Cutting planes from counting electrons and coupling spins: 10 electrons in 8 orbitals of the molecule N[SiH]=O with its H4–N–Si–O dihedral at 180°

The molecule H₃NOSi (SMILES N[SiH]=O), with its H4–N–Si–O dihedral at 180°. Bond lengths in Å: Si–O 1.51; N–H5 1.01. We keep 10 electrons in 8 atom-centred combinations of RHF/def2-SVP orbitals, and freeze the other 22. They are 1 = sp(Si→O), 2 = sp(O→Si), 3 = sp(N→H5), 4 = s(H5), 5 = p(N), 6 = p(O), 7 = p(Si), 8 = p′(O).

H = Σ h_pq E_pq + ½ Σ (pq|rs)(E_pq E_rs − δ_qr E_ps), where E_pq = a_p†a_q + b_p†b_q, and a and b annihilate up and down electrons. Our bounds are for this finite model, defined by these rounded integrals, with h_pq = h_qp, (pq|rs) = (qp|rs) = (rs|pq) and all others zero. Repulsion integrals under 3 were replaced by their mean field. All energies are in millihartree.
h11 = −3184, h22 = −5102, h33 = −3671, h44 = −2738, h55 = −3314, h66 = −4246, h77 = −2777, h88 = −4336, h12 = −607, h13 = 9, h14 = 14, h16 = −91, h23 = −9, h24 = −16, h26 = −12, h34 = −448, h36 = 5, h46 = 4, h57 = −45, h58 = −49, h78 = −98
(11|11) = 432, (11|22) = 456, (11|33) = 238, (11|44) = 194, (11|55) = 243, (11|66) = 393, (11|77) = 362, (11|88) = 389, (22|22) = 1018, (22|33) = 203, (22|44) = 176, (22|55) = 207, (22|66) = 718, (22|77) = 325, (22|88) = 760, (33|33) = 942, (33|44) = 535, (33|55) = 672, (33|66) = 192, (33|77) = 250, (33|88) = 184, (44|44) = 791, (44|55) = 399, (44|66) = 173, (44|77) = 197, (44|88) = 166, (55|55) = 652, (55|66) = 193, (55|77) = 264, (55|88) = 188, (66|66) = 675, (66|77) = 290, (66|88) = 647, (77|77) = 387, (77|88) = 293, (88|88) = 764
(12|12) = 21, (16|16) = 30, (17|17) = 44, (18|18) = 16, (26|26) = 88, (28|28) = 97, (34|34) = 18, (35|35) = 66, (45|45) = 6, (57|57) = 5, (67|67) = 3, (68|68) = 34, (78|78) = 7
(11|12) = 42, (11|57) = −8, (11|78) = 14, (22|12) = 39, (22|13) = −4, (22|16) = 6, (22|26) = −6, (22|36) = −3, (22|46) = −4, (22|57) = −12, (22|58) = 10, (33|13) = −18, (33|14) = −5, (33|16) = 19, (33|23) = 16, (33|26) = 8, (33|57) = −8, (33|58) = 13, (33|78) = −7, (44|13) = −8, (44|14) = −13, (44|16) = 18, (44|23) = 8, (44|24) = 5, (44|26) = 7, (44|34) = 33, (44|46) = 3, (44|57) = 3, (44|58) = 4, (55|13) = −7, (55|16) = 15, (55|23) = 8, (55|26) = 6, (55|34) = −11, (55|58) = 10, (55|78) = −8, (66|12) = 24, (66|13) = −3, (66|14) = 3, (66|16) = 6, (66|26) = −4, (66|36) = −3, (66|46) = −3, (66|57) = −10, (66|58) = 8, (77|12) = 18, (77|58) = −3, (77|78) = 3, (88|12) = 21, (88|13) = −4, (88|16) = 6, (88|26) = −4, (88|36) = −3, (88|46) = −3, (88|57) = −11, (88|58) = 12, (88|78) = −6
(12|78) = 7, (15|17) = −6, (15|18) = −4, (15|28) = −4, (16|26) = 21, (16|57) = 3, (17|18) = 20, (17|28) = 21, (17|35) = 3, (18|27) = 3, (18|28) = 16, (35|37) = −5, (35|38) = 3, (35|45) = 5

How far can a lower bound on the energy E of the lowest singlet be raised by linear inequalities that can be derived by hand, with no new matrix conditions? The variational 2-RDM (two-electron reduced density matrix) lower bound, or bootstrap, is a semidefinite program. Its unknowns are the one- and two-body moments (expectation values), and it minimizes ⟨H⟩ under conditions that the true state meets. The moments that it finds, the minimizer, need not be those of any state. They can be taken real, and averaged over spin rotations and the changes of orbitals' signs that leave H unchanged. We start with the sum rules ⟨N⟩ = 10, ⟨E_pq N⟩ = 10⟨E_pq⟩ and ⟨S²⟩ = 0, and with ⟨O†O⟩ ≥ 0 for every O that removes two electrons (the P condition), adds two (Q) or moves one (G). At each step we try several further conditions, and keep the cheapest that gains at least two thirds as much as the best.

For orbital 1, say, n1 = E11, m1 = 2 − n1, q1 = n1 − 1, S1 is its spin, and z1 and s1 project on zero and single occupation. A configuration lists the number of electrons in each orbital. The upper bound comes from a trial state, here the lowest singlet eigenvector, at −23836.574. Its main configurations, with their weights rounded down, are 11112202 12.7%, 02112202 12.5%, 02112211 10.3%, 02202202 7.6%, 11202202 7.6%, 11112211 6.4%. Numbers are computed in floating point unless they are called proved. Proved bounds are rounded outwards. Unproved energies and gains can be off by 1 in their last digit, as we round them so that they add up. Working uses the printed numbers, an expectation value given without working uses the unrounded moments, and a 0 may be a small number rounded.

Step 1. P, Q and G give −23839.664, which leaves a gap of 3.090. We show a few of the moments, rounded, in units of 10⁻⁴. We mostly pick ones that differ a lot from the trial state's, or that a test below depends on.
moment | meaning | trial state | minimizer
z5 | p(N) empty | 31 | 26
q3m5 | excess electrons in sp(N→H5) times holes in p(N) | 639 | 703
S3·S5 | spin correlation of sp(N→H5) and p(N) | 42 | 68
S4·S5 | spin correlation of s(H5) and p(N) | −44 | −69
S5·S7 | spin correlation of p(N) and p(Si) | −1049 | −1129
E75 | an electron from p(N) to p(Si) | 5107 | 5152
E35² | a pair from p(N) to sp(N→H5) | −74 | −178
Against the trial state, the minimizer changes the terms of H that move no electrons by −3.11. Among the others, it saves most on moving an electron from p(N) to p(Si) (−1.13), then a pair from p(N) to sp(N→H5) (−0.68).

To find the numbered tests, we scan thousands of simple inequalities at the minimizer, and pick a few that it breaks, favouring short ones with a large estimated gain. For contrast, we sometimes add one that it meets.

(1) An odd number of electrons in sp(N→H5), s(H5) and p(N) leaves a net spin. With Y = q3 + q4 − m5 + 1 and T = S3 + S4 + S5, Y + 2Tz is odd, so its square is at least 1, and averaging over rotations gives 3Y² + 4T² ≥ 3.
⟨Y²⟩ = ⟨3 + 2 q3 + 2 q4 − m5 − s3 − s4 + 2 z5 + 2 q3q4 − 2 q3m5 − 2 q4m5⟩ = 30000 + 2(2408) + 2(−2399) − 1972 − 5484 − 5489 + 2(26) + 2(−4493) − 2(703) − 2(−634) = 8001
⟨T²⟩ = ⟨¾ s3 + ¾ s4 + ¾ s5 + 2 S3·S4 + 2 S3·S5 + 2 S4·S5⟩ = ¾(5484) + ¾(5489) + ¾(1921) + 2(−4108) + 2(68) + 2(−69) = 1452.5
⟨3Y² + 4T² − 3⟩ = 3(8001) + 4(1452.5) − 30000 = −187, which is impossible. The trial state gives 11.5.

(2) An orbital that is empty or doubly occupied acts as a spin ½ (Anderson's pseudospin), which adding a pair flips. W = ¼[(n5 − 1)(n6 − 1) − (E56² + E65²)] is a product of the pseudospins of p(N) and p(O). It is ¼ or −¾ if neither is singly occupied, and otherwise 0. So W ≤ ¼(1 − s5).
⟨¼(1 − s5) − W⟩ = ⟨¼ m6 + ½ z5 − ¼ m5m6 + ½ E65²⟩ = ¼(13) + ½(26) − ¼(11) + ½(−10) = 8.5, so it holds. The trial state gives 14.5.

(3) X = m5 − q3 − q4, or 4 less the electrons in sp(N→H5), s(H5) and p(N), takes integer values, so X² ≥ X.
⟨X⟩ = ⟨m5 − q3 − q4⟩ = 1972 − 2408 − (−2399) = 1963
⟨X²⟩ = ⟨2 + m5 − s3 − s4 + 2 z5 + 2 q3q4 − 2 q3m5 − 2 q4m5⟩ = 20000 + 1972 − 5484 − 5489 + 2(26) + 2(−4493) − 2(703) − 2(−634) = 1927
⟨½X(X − 1)⟩ = ½(1927) − ½(1963) = −18, which is impossible. The trial state gives 31. Mixing in 18/49 ≈ 37% of the trial state would repair it, so alone it can close at most that much of the gap.

A condition's cost is its number of Lagrange multipliers: one for an equation or inequality, and r(r + 1)/2 for each spin block with r rows, which makes 6304 for P, Q and G. Its gain is the rise in the bound when we add it and solve again.
condition | cost | gain
(1) alone | 1 | 0.278
(3) alone | 1 | 0.102
(1) for every choice of orbitals | 56 | 0.284
(2) for every choice of orbitals | 56 | 0.000
(3) for every choice of orbitals | 56 | 0.102
We keep (1) alone, and the gap falls to 2.812.

Step 2. The unit is now 10⁻⁵.
moment | meaning | trial state | minimizer
q3m5 | excess electrons in sp(N→H5) times holes in p(N) | 6389 | 6951
S3·S5 | spin correlation of sp(N→H5) and p(N) | 416 | 720
S5·S7 | spin correlation of p(N) and p(Si) | −10491 | −11179
S6·S7 | spin correlation of p(O) and p(Si) | 0 | 24
E75 | an electron from p(N) to p(Si) | 51072 | 51574

(4) An odd number of electrons in sp(N→H5), s(H5) and p(N) leaves a net spin. With Y = q3 + q4 − m5 + 1 and T = S3 + S4 − S5, Y + 2Tz is odd, so 3Y² + 4T² ≥ 3.
⟨Y²⟩ = ⟨3 + 2 q3 + 2 q4 − m5 − s3 − s4 + 2 z5 + 2 q3q4 − 2 q3m5 − 2 q4m5⟩ = 300000 + 2(24099) + 2(−23947) − 19643 − 54867 − 54996 + 2(252) + 2(−44886) − 2(6951) − 2(−6341) = 80310
⟨T²⟩ = ⟨¾ s3 + ¾ s4 + ¾ s5 + 2 S3·S4 − 2 S3·S5 − 2 S4·S5⟩ = ¾(54867) + ¾(54996) + ¾(19139) + 2(−41087) − 2(720) − 2(−625) = 14387.5
⟨3Y² + 4T² − 3⟩ = 3(80310) + 4(14387.5) − 300000 = −1520, which is impossible. The trial state gives 539. So alone it can close at most 1520/2059 ≈ 74% of the gap.

(5) The spin of p(Si) can couple to p(O) only while that holds one electron, and S6·S7 is −¾ in a singlet and ¼ in a triplet. So S6·S7 ≤ ¼ s6.
⟨¼ s6 − S6·S7⟩ = ¼(25) − 24 = −17.75, which is impossible. The trial state gives 4.2. So alone it can close at most 17.75/21.95 ≈ 81% of the gap.

condition | cost | gain
(4) alone | 1 | 0.128
(5) alone | 1 | 0.008
(3) alone | 1 | 0.033
(5) for every choice of orbitals | 56 | 0.008
(3) for every choice of orbitals | 56 | 0.033
(4) for every choice of orbitals | 168 | 0.128
We keep (4) alone, and the gap falls to 2.684.

Step 3. The unit is now 10⁻⁴.
moment | meaning | trial state | minimizer
q3m5 | excess electrons in sp(N→H5) times holes in p(N) | 639 | 688
S3·S5 | spin correlation of sp(N→H5) and p(N) | 42 | 81
S4·S5 | spin correlation of s(H5) and p(N) | −44 | −81
S5·S7 | spin correlation of p(N) and p(Si) | −1049 | −1105
E75 | an electron from p(N) to p(Si) | 5107 | 5156

(6) An odd number of electrons in sp(N→H5), s(H5), p(N) and p(Si) leaves a net spin. With Y = q3 + q4 − m5 + q7 and T = S3 + S4 + S5 + S7, Y + 2Tz is odd, so 3Y² + 4T² ≥ 3.
⟨Y²⟩ = ⟨3 + m5 − s3 − s4 + 2 z5 − s7 + 2 q3q4 − 2 q3m5 + 2 q3q7 − 2 q4m5 + 2 q4q7 − 2 m5q7⟩ = 30000 + 1954 − 5489 − 5502 + 2(25) − 4618 + 2(−4489) − 2(688) + 2(−912) − 2(−636) + 2(925) − 2(476) = 6387
⟨T²⟩ = ⟨¾ s3 + ¾ s4 + ¾ s5 + ¾ s7 + 2 S3·S4 + 2 S3·S5 + 2 S3·S7 + 2 S4·S5 + 2 S4·S7 + 2 S5·S7⟩ = ¾(5489) + ¾(5502) + ¾(1904) + ¾(4618) + 2(−4107) + 2(81) + 2(−59) + 2(−81) + 2(45) + 2(−1105) ≈ 2683
⟨3Y² + 4T² − 3⟩ = 3(6387) + 4(2683) − 30000 = −107, which is impossible. The trial state gives 79. So alone it can close at most 107/186 ≈ 58% of the gap.

condition | cost | gain
(6) alone | 1 | 0.083
(3) alone | 1 | 0.003
(3) for every choice of orbitals | 56 | 0.004
We keep (6) alone, and the gap falls to 2.601.

One more scan finds no promising inequality that differs much from the earlier tests, so we stop.

Erdahl's T1 condition is ⟨O†O + OO†⟩ ≥ 0 for any sum O of products of three annihilators. The three-body terms cancel. T2 is like T1, but for products of a creator followed by two annihilators. T2′ extends T2 by letting each of its two squares add its own single annihilators, on any of the same orbitals, to O.
These three additions cost 3, and close 16% of the gap. Leaving out each addition in turn would lose 0.253, 0.157 and 0.083. For comparison, P, Q and G would leave 1.254 with all of T1 at a cost of 15792, or 0.035 with all of T2′ at a cost of 164856. On top of all of T2′, our inequalities would add next to nothing.

For the conditions that we kept, the Lagrange multipliers write H as a constant plus terms with nonnegative expectation values (a sum-of-squares certificate, too long to print). Rounding them and the trial state, checking in exact arithmetic and rounding the result outwards proves −23839.175 ≤ E ≤ −23836.573.
Evaluating the certificate in the trial state shows where the remaining gap is, rounded so as to add up: 0.090 in P, 0.784 in Q, 1.516 in G, 0.025 in (1), 0.078 in (4) and 0.108 in (6).